A donor in a parabolic well and a perpendicular magnetic field

The confinement has ω_z = 2, and B = 1 lies along z. In effective atomic units and without spin, H = ½(p + A)² + 2z² − 1/r, with A = (−½y, ½x, 0). Enclose E, the lowest level with L_z = m = −2 and even parity under z → −z, in the 3D continuum.

Bounds, including intermediate ones, are rounded outwards (lower ones down, upper ones up). Gaps and percentages come from the printed numbers.

In this sector H = H₀ − 1/r with H₀ = ½p² + 0.125ρ² + 2z² − 1, where ρ² = x² + y². Its transverse frequency is 0.5. Its spectrum in the sector starts at E₀ = 3·0.5 + 0.5·2 − 1 = 1.5.

Dropping the harmonic terms leaves the Coulomb level n = 3, so E ≥ −1/18 − 1. By the diamagnetic inequality, 0.305(p + A)² − 1/r ≥ −0.5/0.61. The rest of H is at least 0.8194, so E ≥ −0.0003. The tangent 0.125ρ² ≥ 0.927 − 1.71875/ρ² turns |m| = 2 into 0.75 and n into 1.75, so dropping the well in z, E ≥ −0.2363. Giving 0.095p² to the attraction puts its level n = 3 at −(1/18)/0.19. Then H₀ − 0.095p² starts at 2.5·√0.81 − 1 ≥ 1.2500. Together, E ≥ 0.9576. From above, the trial function r² e^(−λr) with nℓ = 3d has ⟨H⟩ = 0.5λ² − (1/3)λ − 1 + 5.5/λ², and λ = 1.9 gives E ≤ 1.6953.

To prove E ≥ ε, show that H − ε has no negative eigenvalue. For a share t of the kinetic energy, write H − ε = [t(p² + λ²)/2 − 1/r] + W. The bracket is diagonal in the Sturmians, which are Coulomb functions with the common exponent λ and ⟨1/r⟩ = 1. Its entries are tλn − 1, with n = radial nodes + ℓ + 1, so only the first few are negative. If W ≥ 0, then W ≥ WP(PWP)⁻¹PW for any projector P (Aronszajn), and with P on a few Sturmians that leaves a finite matrix. For one function φ, with w = ⟨s, Wφ⟩ on each Sturmian s, the determinant changes sign, so that one negative eigenvalue is lifted, if ⟨φ, Wφ⟩ + Σw²/(tλn − 1) < 0. Sturmians left out of a table have w = 0.

Take t = 0.135, λ = 2.2 and ε = 0.998. Then H₀ − 0.0675p² starts at 2.5·√0.865 − 1 ≥ 1.3251. That is at least ε + tλ²/2 = 1.3247, so W ≥ 0. For the single Sturmian φ with nℓ = 3d,
  Wφ = [5.709/r − 4.418 + 0.125ρ² + 2z²]φ.
The table has each operator's element between s and φ at λ = 1. By scaling, w is their sum with the weights −4.418/2.2 ≈ −2.0082, 0.125/2.2³ ≈ 0.011739 and 2/2.2³ ≈ 0.18783, plus 5.709 for s = φ.
s (nℓ) | overlap | ρ² | z² | w | tλn − 1 | w²/(tλn − 1)
3d | 3 | 36 | 6 | 1.234 | −0.109 | −13.97
4d | −√6/2 | −18√6 | −3√6 | 0.5617 | 0.188 | 1.678
5d | 0 | 36√21/7 | 6√21/7 | 1.014 | 0.485 | 2.120
5g | 0 | −30√7/7 | 30√7/7 | 1.997 | 0.485 | 8.223
6d | 0 | −9√14/7 | −3√14/14 | −0.2071 | 0.782 | 0.05485
6g | 0 | 3√70/7 | −3√70/7 | −0.6314 | 0.782 | 0.5098
The last column and ⟨φ, Wφ⟩ = 1.234 add up to −0.15 < 0. That lifts the bracket's only negative entry, so E ≥ 0.998.

Now P takes all Sturmians with n ≤ N. The upper bound is Rayleigh–Ritz's in the same shells, with its own λ, and both are checked in interval arithmetic.
N | functions | λ | t | lower | upper | gap/binding | seconds, given λ
3 | 1 | 2.3 | 0.127 | 0.999 | 1.70 | 1.5 | 0.01
4 | 2 | 1.9 | 0.158 | 1.008 | 1.57 | 1.2 | 0.01
5 | 4 | 2.5 | 0.1092 | 1.017 | 1.18 | 0.34 | 0.02
7 | 9 | 3 | 0.0825 | 1.0234 | 1.059 | 0.075 | 0.01
9 | 16 | 3 | 0.08214 | 1.02543 | 1.0316 | 0.013 | 0.02
12 | 30 | 3 | 0.08206 | 1.025906 | 1.02673 | 0.0017 | 0.02
16 | 56 | 4 | 0.05116 | 1.025930 | 1.025979 | 1.0e-4 | 0.04
22 | 110 | 4 | 0.05115 | 1.0259557 | 1.02595760 | 4.0e-6 | 0.06
30 | 210 | 5 | 0.034 | 1.02595754391 | 1.02595754460 | 1.5e-9 | 0.08
The binding energy obeys 0.47404245540 ≤ E₀ − E ≤ 0.47404245609, and relative gaps use its lower end. The earlier lower bounds fall short of the best upper one by 439% (free atom), 216% (diamagnetic inequality), 266% (tangent), 14% (shared kinetic energy) and 5.9% (one-function projection).

Keeping only the lowest angular momenta, at N = 16 and the same λ, with t searched afresh:
max ℓ | its weight in ψ at N = 30 (uncertified) | lower | upper
2 | 0.8541 | 0.978 | 1.52
4 | 0.1234 | 1.018 | 1.14
6 | 0.0192 | 1.0249 | 1.049
8 | 0.0028 | 1.02581 | 1.0302
10 | 4.0e-4 | 1.025930 | 1.02667

The best Ritz function's moments (uncertified), with the first trial's in brackets, are ⟨1/r⟩ ≈ 0.495 (0.633), ⟨ρ²⟩ ≈ 5.16 (3.32) and ⟨z²⟩ ≈ 0.246 (0.554).

Other levels, bounded the same way:
sector | level | lower | upper | level − E ≥ | ≤
m = 0, even in z | 1 | 0.27820 | 0.27824 | −0.74776 | −0.74771
m = 0, odd in z | 1 | 2.67696 | 2.67697 | 1.65100 | 1.65102
m = −1, even in z | 1 | 0.86222 | 0.86223 | −0.16374 | −0.16372

The sector's lowest level of H + gρ² is concave in g, and its slope is the mean ⟨ρ²⟩. So the chords between lower bounds at ±g and E ≤ 1.02595754460 enclose that mean.
g | lower at g | lower at −g | mean ≥ | ≤
0.04 | 1.21916410139 | 0.80188150720 | 4.83 | 5.61
0.004 | 1.04643655116 | 1.00517899765 | 5.119 | 5.195
0.0004 | 1.02801869900 | 1.02389339431 | 5.1528 | 5.1604
The magnetic moment is −dE/dB = 1 − 0.25⟨ρ²⟩, so it lies between −0.2901 and −0.2882.